Bounds on the magnetization of the Emery model on the Cu₂O₃ ladder

Spin-½ holes move on an infinite one-dimensional lattice with sites A, B, C, D and E in each cell. A and B are copper, and the rest oxygen. Each cell's bonds, with the far end's cell offset in brackets, are of two types:
  α (Cu–O): A–C, B–D, C–A(1), D–B(1)
  β (Cu–O): A–E, B–E
Coordination numbers are 3 for A and B, and 2 for C, D and E.

  H = −Σ_bonds t T_ij + Σ_sites [U d_i + ε n_i],

with T_ij = Σ_σ (c†_iσ c_jσ + h.c.), n_i = n_i↑ + n_i↓ and d_i = n_i↑ n_i↓. Here t = 1; U = 10, ε = 0 on A and B; U = 4, ε = 3 on C, D and E. There are n = 8/15 holes per site, or 8/3 per cell. Let m be twice the total Sᶻ per site, and e(m) the lowest energy per site at that m. How large can m be in a ground state, with and without a field term −b m?

Bounds are rounded outwards (lower ones down, upper ones up), the lines' intercepts down and trial values Φ up. Percentages come from the printed numbers, and the percentage of saturation is rounded up.

Lower bounds come from Anderson's argument. In a symmetry-averaged state equivalent terms have equal means, so one cell of H − μ Σ n_i − 2bSᶻ has the same mean as any cluster operator h with the same total coefficient for each type of term. That mean is at least the lowest level of h over all particle numbers. The equivalent sites are A ~ B and C ~ D. The coefficients are optimized on the sites C0 A1 C1 E1, and then on A0 B0 C0 D0 E0 A1 B1 E1, in 5 s a point. Sites are named by position, so B1 is site B of cell 1. Upper bounds are from matrix-product states of bond dimension up to 56. The gap between the two is given relative to the energy 0.474 that the lowest trial state gains over uncorrelated sites, filled at random so as to minimize just the on-site terms. These have energy 0.400.

At m = 2/15, with sites numbered from 1 as listed, the coefficients on four sites, at μ = 2.26 and b = 0.74, round to
  h = −4(T_12 + T_23)/2 − 2 T_24 + 20 d_2 + 8(d_1 + d_3)/2 + 4 d_4 + 1.48(n_1 + n_3)/2 + 0.74 n_4 − 4.52 n_2 − 2.96 Sᶻ_2 − 2.96(Sᶻ_1 + Sᶻ_3)/2 − 1.48 Sᶻ_4.
With 0, 1, 2, … holes the lowest levels are about 0.00, −7.583, −7.593, −7.583, −6.40, −1.51, 3.60, 9.48, 27.40. The proved minimum gives e ≥ [−7.5928 + 2.26 × 8/3 + 0.74 × 2/3]/5 ≥ −0.215.

At m = 2/5, the coefficients on four sites, at μ = 2.256 and b = 0.744, round to
  h = −4(T_12 + T_23)/2 − 2 T_24 + 20 d_2 + 8(d_1 + d_3)/2 + 4 d_4 + 1.488(n_1 + n_3)/2 + 0.744 n_4 − 4.512 n_2 − 2.976 Sᶻ_2 − 2.976(Sᶻ_1 + Sᶻ_3)/2 − 1.488 Sᶻ_4.
The levels are about 0.00, −7.583, −7.583, −7.583, −6.39, −1.49, 3.63, 9.50, 27.44. The proved minimum gives e ≥ [−7.5826 + 2.256 × 8/3 + 0.744 × 2]/5 ≥ −0.016.

The table's other lower bounds, including all those on 8 sites, come from separate certificates that are not shown. Unless stated otherwise, what follows uses the better lower bound in each row. Full polarization is m = 8/15. Each certificate holds at every m, as a line of slope b below e(m).
m | lower bound, 4 sites | lower bound, 8 sites | upper bound | gap | the better bound's line
0 | −0.251 | −0.183 | −0.074 | 23% | −0.183
2/15 | −0.215 | −0.173 | −0.073 | 21% | −0.191 + 0.134m
4/15 | −0.115 | −0.144 | −0.054 | 13% | −0.314 + 0.744m
2/5 | −0.016 | −0.102 | 0.017 | 7.0% | −0.314 + 0.744m
8/15 | 0.083 | −0.027 | 0.098 | 3.2% | –
At full polarization any large enough b will do, so no line is listed.

Without a field, no line may lie above a trial energy at the ground state's m. Here the state with m = 0 reaches −0.074, so m ≤ (−0.074 + 0.314)/0.744 ≤ 0.33. That is 62% of saturation at most. By convexity and spin reversal e(0) is the minimum, so full polarization costs at least 0.083 + 0.074 = 0.157 and at most 0.098 + 0.183 = 0.281 per site. To beat the state with m = 4/15, saturation needs b ≥ (0.083 + 0.054)/(4/15) ≥ 0.513.

In a field, m minimizes e − bm. A line a + sm and a trial value Φ of e − bm then require a + (s − b)m ≤ Φ.
  At b = 0.1 the state with m = 2/15 reaches −0.086, so m ≤ (−0.086 + 0.314)/(0.744 − 0.1) ≤ 0.36.
  At b = 0.3 the state with m = 4/15 reaches −0.134, so m ≤ (−0.134 + 0.314)/(0.744 − 0.3) ≤ 0.41.
  At b = 0.4 the state with m = 4/15 reaches −0.160, so m ≤ (−0.160 + 0.314)/(0.744 − 0.4) ≤ 0.45.
  At b = 0.6 the state with m = 2/5 reaches −0.223, so m ≥ (−0.223 + 0.191)/(0.134 − 0.6) ≥ 0.06.

Convexity also brackets the field that holds a given m between chords (lower limits under 0.01 are left out):
  m = 2/15: b ≤ (0.098 + 0.173)/0.4 ≤ 0.68
  m = 4/15: b ≤ (0.098 + 0.115)/(4/15) ≤ 0.80
  m = 2/5: b ≥ (−0.016 + 0.054)/(2/15) ≥ 0.28 and b ≤ (0.098 + 0.016)/(2/15) ≤ 0.86